Three strictly correlated electrons in a dot of 9 squares

In the continuous plane, the density ρ is constant on unit squares, listed with their lowest corners: A (0,0) 0.1, B (1,0) 0.1, C (2,0) 0.2, D (3,0) 0.4, E (1,1) 0.2, F (2,1) 0.4, G (3,1) 0.7, H (1,2) 0.3, J (2,2) 0.6. Pairs at distance d repel with w = 1/d. V is the least mean repulsion of any plan, a joint distribution of the 3 positions with density ρ.

Bounds on V are rounded outwards (lower ones down, upper ones up). Gaps come from the printed numbers.

With ∫rρ = (7.8, 4.6) and ∫r²ρ = 31.600, the mean d² of a pair is at most (31.600 − 82/3) ≈ 4.267, which would need a fixed centre of mass. As w is falling and convex in d², V ≥ 1.452.

A plan on cell centres becomes a continuous one, with the same distances, when all particles slide together across their cells. This one gives V ≤ 1.848:
probability | cells | d² | repulsion, rounded
0.1 | AFG | 5, 10, 1 | 0.447 + 0.316 + 1.000 = 1.763
0.1 | BGJ | 5, 5, 2 | 0.447 + 0.447 + 0.707 = 1.601
0.2 | CGJ | 2, 4, 2 | 0.707 + 0.500 + 0.707 = 1.914
0.3 | DFH | 2, 8, 2 | 0.707 + 0.354 + 0.707 = 1.768
0.1 | DGJ | 1, 5, 2 | 1.000 + 0.447 + 0.707 = 2.154
0.2 | EGJ | 4, 2, 2 | 0.500 + 0.707 + 0.707 = 1.914

For a lower bound, take any plan and round each coordinate up or down at random, independently and without bias, to a mesh of spacing h. That adds a variance of h²/6 on average, so if w″ ≤ κ the repulsion rises by at most κh²/6 for each pair and axis, or κh² in all. Lowering 1/d to (3c² − d²)/(2c³) for d < c makes κ = 2/c³. Whatever the plan, each cell's weight goes equally to its corners, giving node occupations m. So for any potential u on the nodes, the rounded plan costs at least the mesh bound, Σmu + min(repulsion − Σu), minimized over all their configurations. For h = 1 and c = 2, with an optimal u rounded:
y = 0, x = 0, 1, 2, 3, 4: m = 0.025, 0.05, 0.075, 0.15, 0.1; u = 0, 0.152, 0.33, 0.371, 0.23
y = 1, x = 0, 1, 2, 3, 4: m = 0.025, 0.1, 0.225, 0.425, 0.275; u = 0.064, 0.32, 0.581, 0.652, 0.433
y = 2, x = 1, 2, 3, 4: m = 0.125, 0.375, 0.425, 0.175; u = 0.361, 0.637, 0.683, 0.448
y = 3, x = 1, 2, 3: m = 0.075, 0.225, 0.15; u = 0.215, 0.402, 0.443
Rounded down, Σmu is 1.4972 and the minimum is −0.0626, with particles at (2, 1), (4, 1) and (3, 3).

Finer meshes, with upper bounds from sliding plans across cells of side h (the best of which stands for V in gap/V), give
h | nodes | c | mesh bound | κh², rounded up | V ≥ | V ≤ | gap/V | time
1 | 17 | 2 | 1.434 | 0.250 | 1.184 | 1.848 | 40% | 0.02 s
1/2 | 51 | 1.7 | 1.562 | 0.102 | 1.460 | 1.684 | 14% | 0.05 s
1/3 | 103 | 1.6 | 1.593 | 0.055 | 1.538 | 1.659 | 7.4% | 0.2 s
1/4 | 173 | 1.6 | 1.598 | 0.031 | 1.567 | 1.650 | 5.0% | 0.7 s
1/6 | 367 | 1.5 | 1.618 | 0.017 | 1.601 | 1.645 | 2.7% | 7 s

Averages over the finest plan (uncertified):
one electron in | the others' centre | nearest neighbour
A, around (0.5, 0.5) | (2.9, 1.7) | 2.5
B, around (1.5, 0.5) | (2.9, 1.9) | 1.9
C, around (2.5, 0.5) | (2.8, 2.0) | 1.7
D, around (3.5, 0.5) | (2.3, 2.0) | 1.6
E, around (1.5, 1.5) | (3.1, 1.5) | 1.7
F, around (2.5, 1.5) | (2.8, 1.7) | 1.5
G, around (3.5, 1.5) | (2.2, 1.5) | 1.5
H, around (1.5, 2.5) | (3.2, 1.2) | 1.7
J, around (2.5, 2.5) | (2.6, 1.1) | 1.6